A one-dimensional cluster ABC with contact forces

The real line holds one particle A of mass 4, one particle B of mass 1 and one particle C of mass 2. H = Σpᵢ²/2mᵢ + Σgᵢⱼδ(xᵢ − xⱼ) over three pairs (ħ = 1), where g(AB) = −1, g(AC) = −4 and g(BC) = −4. Is ABC stable, and where is the bottom E of its spectrum?

Decimal bounds, including those on the margin of stability, are rounded outwards (lower ones down, upper ones up). Percentages come from the printed bounds.

A pair of reduced mass μ has the cusp exp(−κ|x|), with κ = −μg: κ(AB) = 1 × 4/5 = 4/5, κ(AC) = 4 × 4/3 = 16/3 and κ(BC) = 4 × 2/3 = 8/3. So AB is bound at −½ × 4/5 × 1 = −2/5, AC is bound at −½ × 16/3 × 4 = −32/3 and BC is bound at −½ × 8/3 × 4 = −16/3.

Hall–Post: the internal kinetic energy is the sum of the pairs' relative ones with weights (mᵢ + mⱼ)/7, and each weight divides that pair's energy. That gives E ≥ −(2/5)/(5/7) − (32/3)/(6/7) − (16/3)/(3/7) = −5726/225 ≥ −25.4489.

Barta: E is at least the least Hψ/ψ of any positive ψ. The product ψ of the three cusps cancels every δ, and decays in each gap at the rate a = Σκ of the pairs spanning it. With vᵢ = −∂ᵢ ln ψ/mᵢ, the three orderings up to reflection have
ordering | a | v | Hψ/ψ = −Σ½mv² | probability
ABC | 92/15, 8 | −23/15, −28/15, 4 | −1058/225 − 392/225 − 16 = −202/9 | 13/66
ACB | 92/15, 52/15 | −23/15, 4/3, 52/15 | −1058/225 − 16/9 − 1352/225 = −562/45 | 5/11
BAC | 52/15, 8 | −52/15, −17/15, 4 | −1352/225 − 578/225 − 16 = −1106/45 | 23/66
The least value, in BAC, proves E ≥ −1106/45 ≥ −24.5778. The probabilities go as 1/Πa, and averaging gives E ≤ −9238/495 ≤ −18.6626.

The v need not be a gradient. Squaring ∂ᵢ + mᵢvᵢ proves E ≥ −max Σ½mv² whenever the separation speeds of two neighbours, before and after their exchange, add up to at least −2g: 2 for AB, 8 for AC and 8 for BC. The optimum rounds to this, with v reversed and negated in mirror images.
ordering | v | Σ½mv²
ABC | −1.45, −1.61, 3.69 | 19.11715
ACB | −1.89, 1.63, 4.33 | 19.17555
BAC | −3.13, −0.97, 3.51 | 19.10035
In BAC, for instance, BA has 2.16 − 0.16 = 2 with ABC and AC has 4.48 + 3.52 = 8 with BCA. Hence E ≥ −19.17555.

For an upper bound, let the rate in a gap depend freely on the two groups that it separates: a = 6.6 for A–BC, 3.7 for B–AC and 7.6 for C–AB.
ordering | probability | v | Σ½mv² | contacts Σga
ABC | 0.2067 | −1.65, −1, 3.8 | 20.39 | −6.6 − 30.4 = −37
ACB | 0.4246 | −1.65, 1.45, 3.7 | 14.39 | −26.4 − 14.8 = −41.2
BAC | 0.3687 | −3.7, −0.975, 3.8 | 23.19 | −3.7 − 30.4 = −34.1
The unrounded entries give E ≤ −18.8404, and sums of 3, 8 and 24 such functions give −18.8871, −18.9446 and −18.9529 (0.62 s).

Against E ≤ −18.9529, relative gaps are 34% for Hall–Post, 30% for Barta and 0.95% for the unrounded v, whose bound is −19.1323 (8 ms). Uncertified, the optimum's multipliers (and the trial state) give probability 0.376 (0.406) to ACB, 0.405 (0.386) to BAC and 0.219 (0.208) to ABC, while ⟨δ⟩ is 2.54 (2.66) for AB, 5.69 (5.64) for AC and 3.25 (3.17) for BC.

Thresholds are −32/3 for B + AC, −16/3 for A + BC and −2/5 for C + AB. So ABC is stable, by at least 8.2862 and at most 8.4657, against B + AC.